Temple's bound with a proved gap for a C₈H₆ hydrocarbon with one triangle and one square in the Hubbard model

The molecule is C₈H₆, with the SMILES C=C1C=CC1=C1C=C1. Its eight carbons, numbered in that order, have one π orbital each, and the nine bonds are 1–2–…–8, 2–5 and 6–8. The Hamiltonian is H = −t Σ hᵢⱼ + U Σ nᵢ↑nᵢ↓, where hᵢⱼ = Σσ (c†ᵢσ cⱼσ + h.c.) hops along a bond. Here t = 1 and U = 0.5, so energies are in units of t.

With eight π electrons and total spin 0, this finite lattice model has 1,764 multiplets, with energies E₀ ≤ E₁ ≤ …. We bound E₀ from both sides, using only products of the Hamiltonian with vectors.

Bounds are rounded outwards: lower ones (including Temple's ρ) down, and upper ones (the mean energies) up. Differences and percentages come from the printed numbers.

Temple's inequality says that a state with mean energy m and variance σ² gives E₀ ≥ m − σ²/(ρ − m), provided that m < ρ ≤ E₁. It follows from ⟨(H − E₀)(H − ρ)⟩ ≥ 0. A Ritz value for E₁ is an upper bound, so it can't serve as ρ. But the repulsion is positive, so no level Eⱼ falls as U grows, and at U = 0 all are known. The Hückel levels are −2.4269, −1.8670, −0.6678, −0.1858, 0.6366, 1, 1.2193 and 2.2917. Listing their occupations from the lowest up, the free singlets begin:

level | occupations | energy
E₀ | 2222 | −10.2950
E₁ | 22211 | −9.4726
E₂ | 222101 | −9.1092
E₃ | 22121 | −8.9906
E₄ | 2221001 | −8.8899
E₅ | 22202 | −8.6502

The free E₁ gives ρ = −9.473, but at U = 0.5 the best trial state has m = −9.295049, which is above it. So start from E₅ ≥ −8.651 and raise U in steps, with the start and the steps planned from the numerical low spectrum up to the final U. Eⱼ ≥ x means that at most j levels lie below x, so finding i of them in a window under x leaves at most j − i below the window, there and at all larger U. Residuals verify each value to 10⁻⁴ (<0.01 s in all, without the planning).

U | known | eigenvalues found below that | conclusion
0.1 | E₅ ≥ −8.651 | −8.6865, −8.7541 | E₃ ≥ −8.755
0.15 | E₃ ≥ −8.755 | −8.8206 | E₂ ≥ −8.821
0.3 | E₂ ≥ −8.821 | −8.8745 | E₁ ≥ −8.875

So ρ = −8.875 is valid at U = 0.5, whereas such a chain from E₂ or E₃ is estimated to end near −9.17 or −9.07. The trial states are Lanczos vectors grown from the free ground singlet, which has Σ⟨nᵢ↑nᵢ↓⟩ = 0.2511 + 0.2492 + 0.4159 + 0.2424 + 0.4463 + 0.1730 + 2×0.1515 = 2.0809, and so m ≈ −10.2950 + 0.5×2.0809. The tridiagonal matrix begins with −9.25, −4.02, −3.68, −1.86, 0.29 on its diagonal and 0.42, 2.00, 2.75, 3.60 beside it. Lehmann's bound is Temple's for the vector of the same Krylov space that makes it highest. Widths are shares of the 0.0410 that m gains in all.

Lanczos steps | m ≥ E₀ | σ² | ρ − m | Temple | width | Lehmann | width
0 | −9.254 | 0.175 | 0.379 | −9.72 | 1137% | −9.72 | 1137%
1 | −9.2877 | 0.0250 | 0.4127 | −9.349 | 150% | −9.341 | 130%
2 | −9.2929 | 0.00799 | 0.4179 | −9.313 | 49% | −9.307 | 34%
3 | −9.29428 | 0.00299 | 0.41928 | −9.3015 | 18% | −9.2988 | 11%
4 | −9.29469 | 0.00115 | 0.41969 | −9.2975 | 6.9% | −9.2964 | 4.2%
6 | −9.294984 | 0.000293 | 0.419984 | −9.29569 | 1.7% | −9.29532 | 0.82%
8 | −9.295039 | 0.000041 | 0.420039 | −9.295137 | 0.24% | −9.295096 | 0.14%
10 | −9.295049 | 0.0000183 | 0.420049 | −9.295093 | 0.11% | −9.295065 | 0.039%

Taking E₀ ≈ −9.295049, after one step the upper bound is off by 0.0073 and Temple's by 0.054. The inequality allows the admixed states to sit at ρ, 0.420 above E₀, while their typical excitation energy σ²/(m − E₀) is 0.0250/0.0073 ≈ 3.4. The numerical E₁ ≈ −8.488 in place of ρ would narrow Temple's last bracket by a factor of 1.92. Temple's last bound is −9.295093, and Lehmann's best gives −9.295065 ≤ E₀ ≤ −9.295049. This singlet is nondegenerate, with the next at least 0.420049 higher.